Quantum energy of a crystal with the zincblende structure at T = 1/2

An infinite crystal has lattice vectors (0, 2, 2), (2, 0, 2) and (2, 2, 0), with A of mass 1 at (0, 0, 0) and B of mass 2 at (1, 1, 1). Each pair along a unit vector n has energy ½κ(n·(u − u′))² in its displacements, with κ = 6 at distance √3 and κ = 1 at distance 2√2. With ħ and Boltzmann's constant 1, bound W, the excess of the quantum over the classical mean energy per mode.

Bounds are rounded outwards (lower ones down, upper ones up), and the gaps between them come from the printed numbers.

W is the mean of g = T(y coth y − 1), y = √x, over the eigenvalues x = ω² of D, the matrix of force constants with each row divided by the mass of its site. As a sum of 2Tx/(x + ν²) over Matsubara frequencies ν, g(x) has derivatives of alternating sign. Since (a − b)² ≤ 2a² + 2b² for each spring, x is at most twice the highest ω² of one atom with the rest clamped, so x ≤ 24.

Site A has four springs of 6 to mass 2 and twelve springs of 1 to mass 1, so its own block of D has eigenvalues 12, 12, 12 and it adds to tr D² 3×12² + 4×18 + 12×1 = 516.
Site B has four springs of 6 to mass 1 and twelve springs of 1 to mass 2, so its own block of D has eigenvalues 6, 6, 6 and it adds to tr D² 3×6² + 4×18 + 12×1/4 = 183.

For k = 0, 1, …, the moments mₖ = ⟨xᵏ⟩ begin 1, 9, 233/2, 13329/8, 788975/32, 23746461/64, 722726273/128. The means of (24 − x)xᵏ begin 15, 199/2, 9039/8, 490609/32, 14124339/64, 417103855/128.

A Gauss, Radau or Lobatto rule replaces the spectrum by a few weighted nodes with the same moments up to order K, fixing none, one or both ends of x's range as nodes. The others are the roots of a polynomial that is orthogonal under the weight which vanishes at those ends. The rule integrates a Hermite interpolant of g, whose remainder has one sign, so rules with a node at 0 give lower bounds and the others upper bounds.
K = 1: Lobatto gives (5/8) g(0) + (3/8) g(24), so W ≥ 0.731.
   Gauss gives g(9), so W ≤ 1.008.
K = 2: Radau gives (71/233) g(0) + (162/233) g(233/18), so W ≥ 0.904.
   Radau gives (450/521) g(199/30) + (71/521) g(24) ≈ 0.6934 + 0.2657, so W ≤ 0.960.
K = 3: Lobatto gives 0.2599 g(0) + 0.6930 g(9039/796) + 0.04712 g(24) ≈ 0 + 0.8239 + 0.0919, so W ≥ 0.915.
   Gauss, from the roots of 284x² − 4941x + 11383, gives 0.4748 g(2.733) + 0.5252 g(14.66) ≈ 0.185 + 0.744, so W ≤ 0.929.
K = 4: Radau, from the roots of 45532x² − 889461x + 3084467, gives 0.1244 g(0) + 0.3952 g(4.508) + 0.48037 g(15.027) ≈ 0 + 0.2341 + 0.6917, so W ≥ 0.9258.
   Radau, from the roots of 225532x² − 3761613x + 7963835, gives 0.45031 g(2.4884) + 0.541625 g(14.1905) + 0.008064 g(24) ≈ 0.16166 + 0.75044 + 0.01572, so W ≤ 0.9279.
K = 5: Lobatto, from the roots of x² − 18.62909x + 57.45744, gives 0.1002 g(0) + 0.395258 g(3.90129) + 0.501669 g(14.7278) + 0.002896 g(24) ≈ 0 + 0.20804 + 0.71268 + 0.00565, so W ≥ 0.92637.
   Gauss, from the roots of 4093824x³ − 107424020x² + 754929951x − 1100293741, gives 0.373971 g(1.96654) + 0.210831 g(8.87585) + 0.41519790 g(15.398124) ≈ 0.10902 + 0.21027 + 0.60767, so W ≤ 0.92696.

Gaps are relative to the last row's midpoint, W ≈ 0.927, and K = 9 is skipped.
K | W ≥ | W ≤ | gap/W
6 | 0.92672 | 0.92687 | 0.016%
7 | 0.926762 | 0.926802 | 0.0043%
8 | 0.9267914 | 0.9267979 | 0.00070%
10 | 0.92679321 | 0.92679357 | 3.9×10⁻⁵%
These rules and 12 exact moments took 0.6 s. The Wigner–Kirkwood series begins 3/2 − 233/180 + 1481/840 − 31559/12096 ≈ −0.6404, with growing terms from the second on. Over a range of T, K = 8 gives:
T | W ≥ | W ≤
2 | 0.356350 | 0.356351
1 | 0.628504 | 0.628505
1/2 | 0.926791 | 0.926798
1/4 | 1.14083 | 1.14133
1/8 | 1.2611 | 1.2637

Taking diagonal elements on A alone, with moments 1, 12, 172, 2554, 38419, 583036, …, bounds its kinetic energy per coordinate: 0.83958893 ≤ ⟨p²/2m⟩ ≤ 0.83958906, where classically it is 1/4.